Testing nine moments of four fermion modes

The c are fermion operators, and n = c†c. Does any state have these means?
  (a) ⟨n₂⟩ = 0.2, ⟨n₄⟩ = 0.4, ⟨n₁n₄⟩ = 0, ⟨n₂n₃⟩ = 0, ⟨n₂n₄⟩ = 0.05, ⟨c†₂c₄⟩ = −0.2, ⟨n₂c†₁c₄⟩ = −0.15, ⟨n₄c†₁c₂⟩ = 0.1, ⟨c†₁c†₂c₄c₃⟩ = −0.25
  (b) ⟨n₂⟩ = 0.85, ⟨n₄⟩ = 0.35, ⟨n₁n₄⟩ = 0.1, ⟨n₂n₃⟩ = 0.35, ⟨n₂n₄⟩ = 0.25, ⟨c†₂c₄⟩ = 0.1, ⟨n₂c†₁c₄⟩ = −0.45, ⟨n₄c†₁c₂⟩ = 0, ⟨c†₁c†₂c₄c₃⟩ = −0.1
  (c) ⟨n₂⟩ = 0.5, ⟨n₄⟩ = 0.3, ⟨n₁n₄⟩ = 0.1, ⟨n₂n₃⟩ = 0.1, ⟨n₂n₄⟩ = 0, ⟨c†₂c₄⟩ = −0.1, ⟨n₂c†₁c₄⟩ = 0, ⟨n₄c†₁c₂⟩ = 0.2, ⟨c†₁c†₂c₄c₃⟩ = −0.2
  (d) ⟨n₂⟩ = 0.42, ⟨n₄⟩ = 0.48, ⟨n₁n₄⟩ = 0.32, ⟨n₂n₃⟩ = 0.02, ⟨n₂n₄⟩ = 0.08, ⟨c†₂c₄⟩ = 0.28, ⟨n₂c†₁c₄⟩ = −0.16, ⟨n₄c†₁c₂⟩ = 0.16, ⟨c†₁c†₂c₄c₃⟩ = 0.16

(a) For A = x₁·c†₁c₄ + x₂·n₂ + x₃·c†₂c₄ + x₄·c†₃c₂ with real x, every state has ⟨A†A⟩ = xᵀMx ≥ 0 (the G condition). Here Mᵢⱼ is the real part of ⟨Oᵢ†Oⱼ⟩, for the operators O in A. The given means are real, so the adjoint of each operator has the same mean:
  M₁₁ = ⟨n₄⟩ − ⟨n₁n₄⟩; M₁₂ = ⟨n₂c†₁c₄⟩; M₁₃ = −⟨n₄c†₁c₂⟩; M₁₄ = −⟨c†₁c†₂c₄c₃⟩
  M₂₂ = ⟨n₂⟩; M₂₃ = ⟨c†₂c₄⟩; M₂₄ = 0
  M₃₃ = ⟨n₄⟩ − ⟨n₂n₄⟩; M₃₄ = 0
  M₄₄ = ⟨n₂⟩ − ⟨n₂n₃⟩
With the given numbers, M = [[0.4, −0.15, −0.1, 0.25], [−0.15, 0.2, −0.2, 0], [−0.1, −0.2, 0.35, 0], [0.25, 0, 0, 0.2]]. No principal 2 × 2 minor is negative. Completing squares,
  20xᵀMx = (1/4)(5x₁ + 4x₄)² + (1/4)(−3x₁ + 4x₂ − 4x₃)² + (1/3)(−5x₁ + 3x₃)² − (53/6)x₁².

The squared forms are independent, so a negative coefficient makes xᵀMx negative for some x, and no state has these means. For example, A = n₂ + c†₁c₄ + c†₂c₄ − c†₃c₂ demands 2⟨n₂⟩ + 2⟨n₄⟩ + 2⟨c†₂c₄⟩ − ⟨n₁n₄⟩ − ⟨n₂n₃⟩ − ⟨n₂n₄⟩ + 2⟨n₂c†₁c₄⟩ − 2⟨n₄c†₁c₂⟩ + 2⟨c†₁c†₂c₄c₃⟩ ≥ 0, but 2·0.2 + 2·0.4 + 2·(−0.2) − 0.05 + 2·(−0.15) − 2·0.1 + 2·(−0.25) = −0.25.

(b) With the given numbers, M = [[0.25, −0.45, 0, 0.1], [−0.45, 0.85, 0.1, 0], [0, 0.1, 0.1, 0], [0.1, 0, 0, 0.5]]. Completing squares,
  20xᵀMx = 2(x₂ + x₃)² + (3/5)(−3x₁ + 5x₂)² + (2/5)(x₁ + 5x₄)² − (4/5)x₁².

No state has these means: A = n₂ + 2c†₁c₄ − c†₂c₄ demands ⟨n₂⟩ + 5⟨n₄⟩ − 2⟨c†₂c₄⟩ − 4⟨n₁n₄⟩ − ⟨n₂n₄⟩ + 4⟨n₂c†₁c₄⟩ + 4⟨n₄c†₁c₂⟩ ≥ 0, but 0.85 + 5·0.35 − 2·0.1 − 4·0.1 − 0.25 + 4·(−0.45) = −0.05.

(c) With the given numbers, M = [[0.2, 0, −0.2, 0.2], [0, 0.5, −0.1, 0], [−0.2, −0.1, 0.3, 0], [0.2, 0, 0, 0.4]]. Completing squares,
  10xᵀMx = (x₁ + 2x₄)² + (x₁ − 2x₃)² + (1/5)(5x₂ − x₃)² − (6/5)x₃².

No state has these means: A = 2c†₁c₄ + c†₂c₄ − c†₃c₂ demands ⟨n₂⟩ + 5⟨n₄⟩ − 4⟨n₁n₄⟩ − ⟨n₂n₃⟩ − ⟨n₂n₄⟩ − 4⟨n₄c†₁c₂⟩ + 4⟨c†₁c†₂c₄c₃⟩ ≥ 0, but 0.5 + 5·0.3 − 4·0.1 − 0.1 − 4·0.2 + 4·(−0.2) = −0.1.

(d) With the given numbers, M = [[0.16, −0.16, −0.16, −0.16], [−0.16, 0.42, 0.28, 0], [−0.16, 0.28, 0.4, 0], [−0.16, 0, 0, 0.4]]. Completing squares,
  50xᵀMx = (4/5)(−2x₁ + 5x₄)² + (8/15)(3x₁ − 5x₂ − 5x₃)² + (1/15)(x₂ + 10x₃)² + (38/5)x₂².

No square has a negative coefficient, which proves nothing by itself. But the means are those of 4|1100⟩ + 3|1010⟩ + 4|1001⟩ + |0110⟩ + 2|0101⟩ + 2|0011⟩ (created in the order of the modes), of squared norm 50.